Building a superpotential for a Coulomb-plus-logarithmic potential for charmonium, one function at a time

In the continuum in three dimensions, H = −0.625∇² + V(r), in GeV and GeV⁻¹, for two quarks of mass 1.6, with V(r) = −0.1/r + 0.6 ln r. Bound the lowest level E with ℓ = 2 and with ℓ = 4 by factorizing H. Errors are relative to the kinetic energy.

Bounds are rounded outwards (lower ones down, upper ones up). Errors come from the printed numbers, unless stated otherwise.

For ℓ = 2 and any φ(r), let A = d/dr − 3/r + φ. On reduced radial functions H = 0.625A†A + L, where L = V + 0.625(φ′ + 6φ/r − φ²), so E ≥ inf L (Barta), as A†A ≥ 0. If the solution of Au = 0 has a finite norm and energy, it gives the upper bound ⟨L⟩. Maximizing inf L is a convex problem. Of 27 candidate terms, each step adds the one that does best and can be rounded and proved in interval arithmetic, with near ties going to the shorter formula. A few of the others, picked by rank, are compared with it, using unrounded and uncertified optima. The tables give each step's bounds, L at a few radii, and the time to round and prove the lower bound. Errors are measured from the middle of the node count's interval.

1. Alone, a constant leaves an error of 14%. Using 1/(20 + r) instead would make it 1.4 times as large, and using e^(−0.05r) instead would make it 1.5 times as large. With φ = 0.7, L = 2.525/r − 0.30625 + 0.6 ln r ≥ 1.155, tightest at r ≈ 4.2. Here u = r³ exp(−0.7r).
2. Adding 1/(5 + r) removes 98% of the error. That gain would be 99% as large with e^(−0.2r), 92% with r/(4 + r²) and under 1% with 1/r. With φ = 1.286 − 5.627/(5 + r), L = 4.7225/r − 1.0336225 + 0.6 ln r − 21.10125/(r(5 + r)) + 9.0454025/(5 + r) − 16.272580625/(5 + r)² ≥ 1.19629, tightest at r ≈ 2.2 and 5.2. Here u = r³ (5 + r)^(5.627) exp(−1.286r).
3. Adding r/√(25 + r²) removes 73% of the error. That gain would be 73% as large with r e^(−0.2r), 60% with r/(25 + r²) and 18% with 1/r. With φ = 1.58 − 7.16/(5 + r) − 0.1969r/√(25 + r²), L = 5.825/r − 1.56025 + 0.6 ln r − 0.8614375/√(25 + r²) + 0.3888775r/√(25 + r²) − 26.85/(r(5 + r)) + 14.141/(5 + r) − 0.02423100625r²/(25 + r²) − 1.762255r/((5 + r)√(25 + r²)) − 27.566/(5 + r)² + 0.1230625r²/(25 + r²)^(3/2) ≥ 1.1969, tightest at r ≈ 3.2 and 6.2.
4. Adding r e^(−0.04r²) removes 88% of the error. That gain would be 96% as large with e^(−0.2r). With φ = 1.77 − 8.215/(5 + r) − 0.3255r/√(25 + r²) + 0.00347r e^(−0.04r²), φ′ = 8.215/(5 + r)² − 8.1375/(25 + r²)^(3/2) + 0.0001388(25 − 2r²)e^(−0.04r²) and L ≥ 1.197101, tightest at r ≈ 2.6 and 5.0.
5. Adding r/√(1 + r²) removes 42% of the error. That gain would be 96% as large with r/(4 + r²). With φ = 1.74 − 8.13/(5 + r) − 0.31753r/√(25 + r²) + 0.003r e^(−0.04r²) + 0.01703r/√(1 + r²), φ′ = 8.13/(5 + r)² − 7.93825/(25 + r²)^(3/2) + 0.00012(25 − 2r²)e^(−0.04r²) + 0.01703/(1 + r²)^(3/2) and L ≥ 1.197113, tightest at r ≈ 2.1, 4.1 and 6.9.

A validated node count gives 1.197129346 < E < 1.197129347, with a kinetic energy near 0.312.
step | lower | error | upper | error | L(2) | L(3.2) | L(4.7) | L(6.4) | L(10) | time
1 | 1.155 | 14% | 1.2048 | 2.5% | 1.372 | 1.181 | 1.160 | 1.202 | 1.328 | 6 ms
2 | 1.19629 | 0.27% | 1.197141 | 0.0037% | 1.19639 | 1.19698 | 1.19642 | 1.19707 | 1.2102 | 30 ms
3 | 1.1969 | 0.074% | 1.19713030 | 0.00031% | 1.19863 | 1.19690 | 1.19699 | 1.19693 | 1.20013 | 70 ms
4 | 1.197101 | 0.0091% | 1.197129409 | 0.000020% | 1.197215 | 1.197107 | 1.197102 | 1.197113 | 1.197195 | 0.2 s
5 | 1.197113 | 0.0052% | 1.197129370 | 7.5×10⁻⁶% | 1.197116 | 1.197125 | 1.197115 | 1.197114 | 1.197369 | 0.2 s

Refitting without one term multiplies the final unrounded error by 67 (a constant), 65 (1/(5 + r)), 19 (r/√(25 + r²)), 5.0 (r e^(−0.04r²)) and 1.7 (r/√(1 + r²)). At step 5 the dual optimum (uncertified), the lowest-energy distribution that these terms can't rule out, puts probabilities 0.09, 0.65 and 0.26 at r ≈ 2.1, 4.2 and 7.2. Its ⟨r⟩ ≈ 4.79 and ⟨V⟩ ≈ 0.884 compare with the true 4.80 and 0.885.

For ℓ = 4, L = V + 0.625(φ′ + 10φ/r − φ²).

1. Alone, a constant leaves an error of 8.4%. Using 1/(20 + r) instead would make it 1.7 times as large, and using e^(−0.05r) instead would make it 1.9 times as large. With φ = 0.7, L = 4.275/r − 0.30625 + 0.6 ln r ≥ 1.471, tightest at r ≈ 7.1. Here u = r⁵ exp(−0.7r).
2. Adding 1/(10 + r) removes 99% of the error. That gain would be 98% as large with e^(−0.1r). With φ = 1.364 − 11.651/(10 + r), L = 8.425/r − 1.16281 + 0.6 ln r − 72.81875/(r(10 + r)) + 19.864955/(10 + r) − 77.559250625/(10 + r)² ≥ 1.49645, tightest at r ≈ 5.6 and 9.3. Here u = r⁵ (10 + r)^(11.651) exp(−1.364r).
3. Adding r/(400 + r²) removes 57% of the error. That gain would be 59% as large with r e^(−0.0025r²). With φ = 1.57 − 13.96/(10 + r) − 4.514r/(400 + r²), L = 9.7125/r − 1.5405625 + 0.6 ln r − 87.25/(r(10 + r)) + 27.3965/(10 + r) − 113.076/(10 + r)² − 31.03375/(400 + r²) + 8.858725r/(400 + r²) − 78.7693r/((10 + r)(400 + r²)) − 7.0926225r²/(400 + r²)² ≥ 1.49657, tightest at r ≈ 5.2, 8.7 and 27.

A validated node count gives 1.496658839 < E < 1.496658840, with a kinetic energy near 0.307.
step | lower | error | upper | error | L(3) | L(5.7) | L(7.5) | L(9.7) | L(10) | time
1 | 1.471 | 8.4% | 1.5015 | 1.6% | 1.778 | 1.488 | 1.473 | 1.498 | 1.503 | 5 ms
2 | 1.49645 | 0.068% | 1.4966601 | 0.00041% | 1.5067 | 1.49646 | 1.49654 | 1.49648 | 1.49650 | 40 ms
3 | 1.49657 | 0.029% | 1.49665909 | 0.000082% | 1.50154 | 1.496593 | 1.496600 | 1.496604 | 1.496624 | 80 ms

At step 3 the dual optimum (uncertified), the lowest-energy distribution that these terms can't rule out, puts probabilities 0.314, 0.684 and 0.002 at r ≈ 5.09, 8.81 and 26.8. Its ⟨r⟩ ≈ 7.68 and ⟨V⟩ ≈ 1.19 compare with the true 7.69 and 1.19.

These factorizations alone put the excitation energy between 0.29944 and 0.29955.